The π population of C3 in [CH₂CHCHCHCHNH₂]⁺ from energy bounds alone

C₅H₈N⁺ is the planar all-trans zigzag CH₂–CH–CH–CH–CH–NH₂, numbered 1 to 6 in that order. Its chain bonds lie in the yz plane at ±30° to +y, with the even atoms towards +z, and all its angles are 120°. It has C1–C2 = 1.36, C2–C3 = 1.44, C3–C4 = 1.38, C4–C5 = 1.41, C5–N6 = 1.32, C–H = 1.09 and N–H = 1.01 Å. Ĥ is the Coulomb Hamiltonian of 6 π electrons (38 more are frozen) in 6 orbitals: π₁² π₂² π₃² of Hartree–Fock (RHF) in cc-pVDZ, and the 3 virtual π combinations closest to the STO-3G space. Its rounded integrals define a finite-basis problem, not the continuum one. Energies are in mEh, with totals counted from E(RHF) = −248.218 Eh. The Fock levels are π₁ −723 (56% on N6), π₂ −611, π₃ −496 (31% on C4), π₄ −67 (34% on C3), π₅ 103 and π₆ 218 (30% on C3). Percentages are uncertified weights of orbitals on atoms and, below, of vectors in excitations i → a of the RHF determinant (only the largest are listed).

ψ is the lowest of 175 ¹A′ states (in Cs), and A is the π population of C3, the number of electrons in its atomic orbital. Operators are projected on these states. Atomic orbitals are the valence STO-3G functions, projected on the active orbitals and Löwdin-orthogonalized. Enclose ⟨A⟩ in ψ from the concavity of the lowest energy of Ĥ + λA, using a sharp floor under the second level and these trial states, found anew at each λ in fixed orbitals: configuration interaction truncated by excitation rank. Bounds are rounded outwards. Widths are taken from the printed bounds; other table entries, intermediate steps and diagnostics use unrounded values.

As exceptions, the worked example's bounds on ⟨A⟩, its δ, each λ* and ratios quoted in the text come from the printed numbers. The Ritz bound U is rounded up, and Temple's L down.

Shell by shell, RHF gives 2×0.0315 (π₁) + 2×0.2904 (π₂) + 2×0.0293 (π₃) ≈ 0.702. A's spectrum lies between A₋ = 0 and A₊ = 2. With ψ as a trial state, the lowest ¹A′ level of Ĥ + λ(A − 0.7) obeys E₀(λ) ≤ E₀(0) + λ(⟨A⟩ − 0.7). So ⟨A⟩ is enclosed by a Ritz bound U ≥ E₀(0) and Temple's L = E − σ²/(β − E) ≤ E₀(±λ), where E and σ are a trial state's mean energy and spread. β is the second level (at λ = 0, 82% π₃ → π₄) rounded down, and is proved by an untimed Cholesky factorization after lifting the lowest state. λ is in mEh.

CISDT (120 functions) has U = −52.7. At λ = 100, L = −55.64 − 50.851²/(185 + 55.64) ≈ −66.4, so ⟨A⟩ ≥ 0.7 + (−66.4 + 52.7)/100 ≈ 0.56. At λ = −200, L = −97.88 − 58.051²/(104 + 97.88) ≈ −114.6, so ⟨A⟩ ≤ 0.7 + (−52.7 + 114.6)/200 ≈ 1.01.
λ | E | σ | β | L | ⟨A⟩
−500 | −281.7 | 49.5 | −138 | −298.9 | ≤ 1.20
−200 | −97.9 | 58.1 | 104 | −114.6 | ≤ 1.01
−100 | −67.1 | 61.0 | 153 | −84.1 | ≤ 1.02
−50 | −57.9 | 60.4 | 169 | −74.0 | ≤ 1.13
0 | −52.8 | 58.3 | 179 | −67.5 | –
20 | −52.0 | 57.1 | 182 | −66.0 | ≥ 0.03
50 | −52.1 | 55.0 | 184 | −64.9 | ≥ 0.45
100 | −55.6 | 50.9 | 185 | −66.4 | ≥ 0.56
200 | −75.0 | 42.6 | 178 | −82.3 | ≥ 0.55
500 | −202.8 | 48.3 | 97 | −210.6 | ≥ 0.38

Summed over excited states, the uncertified curvature −E₀″(0) is χ = 2×0.173²/234 (82% π₃ → π₄) + 2×0.221²/292 (36% π₂ → π₄) + 2×0.206²/454 (33% π₂ → π₅) + 2×0.258²/565 (22% π₂ → π₆) + … ≈ 0.00170. If the uncertainty δ = U − L(0) = 14.8 and χ stayed constant, ±λ would give a width of 2δ/λ + χλ, which is least, 0.45, at λ* = √(29.6/0.00170) ≈ 130. Of the actual 0.45, rounding aside, about 56% comes from curvature, 37% from the errors of L and the rest from the error of U.

For each trial space, trying round λ in a range set by λ*, the excitation gap and A's spread, and with the width in units of 0.0603, the distance from RHF's 0.7025 to the uncertified true 0.7628:
trial | dimension | ms each | δ | λ* | best λ tried | lower | upper | width
RHF | 1 | <0.1 | 240 | 530 | ±200 | A₋ | A₊ | 33
CISD | 55 | 0.6 | 17 | 140 | ±100 | 0.51 | 1.10 | 9.8
CISDT | 120 | 0.8 | 15 | 130 | 100, −200 | 0.56 | 1.01 | 7.5
CISDTQ | 165 | 2 | 0.35 | 20 | ±20 | 0.729 | 0.799 | 1.2
CISDTQ5 | 174 | 2 | 0.21 | 16 | ±20 | 0.736 | 0.791 | 0.91

From CISDT to CISDTQ5, δ shrinks 71-fold and the width 8.2-fold. The RHF value, 0.7025, is first excluded by CISDTQ, and CISDTQ5 proves that correlation in this space raises ⟨A⟩ by 0.033 to 0.089. Of the uncertified shift, 0.0603, changes of occupation (chiefly π₂ −0.049, π₃ −0.076, π₄ +0.070, π₅ +0.049 and π₆ +0.034) supply 0.0173. The other 0.0430 is off-diagonal, A_pq times the density matrix, with its largest terms from π₂–π₄ (2×0.316×0.0352 ≈ 0.022), π₃–π₄ (2×0.100×0.0934 ≈ 0.019) and π₁–π₄ (2×0.104×(−0.0353) ≈ −0.0073).

Varying C2–C3, with new orbitals but λ kept near its best value above, CISDTQ5 gives:
C2–C3 | RHF value | β − U | δ | λ | lower | upper
1.30 Å | 0.728 | 222 | 0.16 | ±10 | 0.758 | 0.809
1.44 Å | 0.702 | 234 | 0.21 | ±20 | 0.736 | 0.791
1.60 Å | 0.68 | 246 | 0.25 | ±20 | 0.719 | 0.779
1.70 Å | 0.669 | 255 | 0.26 | ±20 | 0.712 | 0.773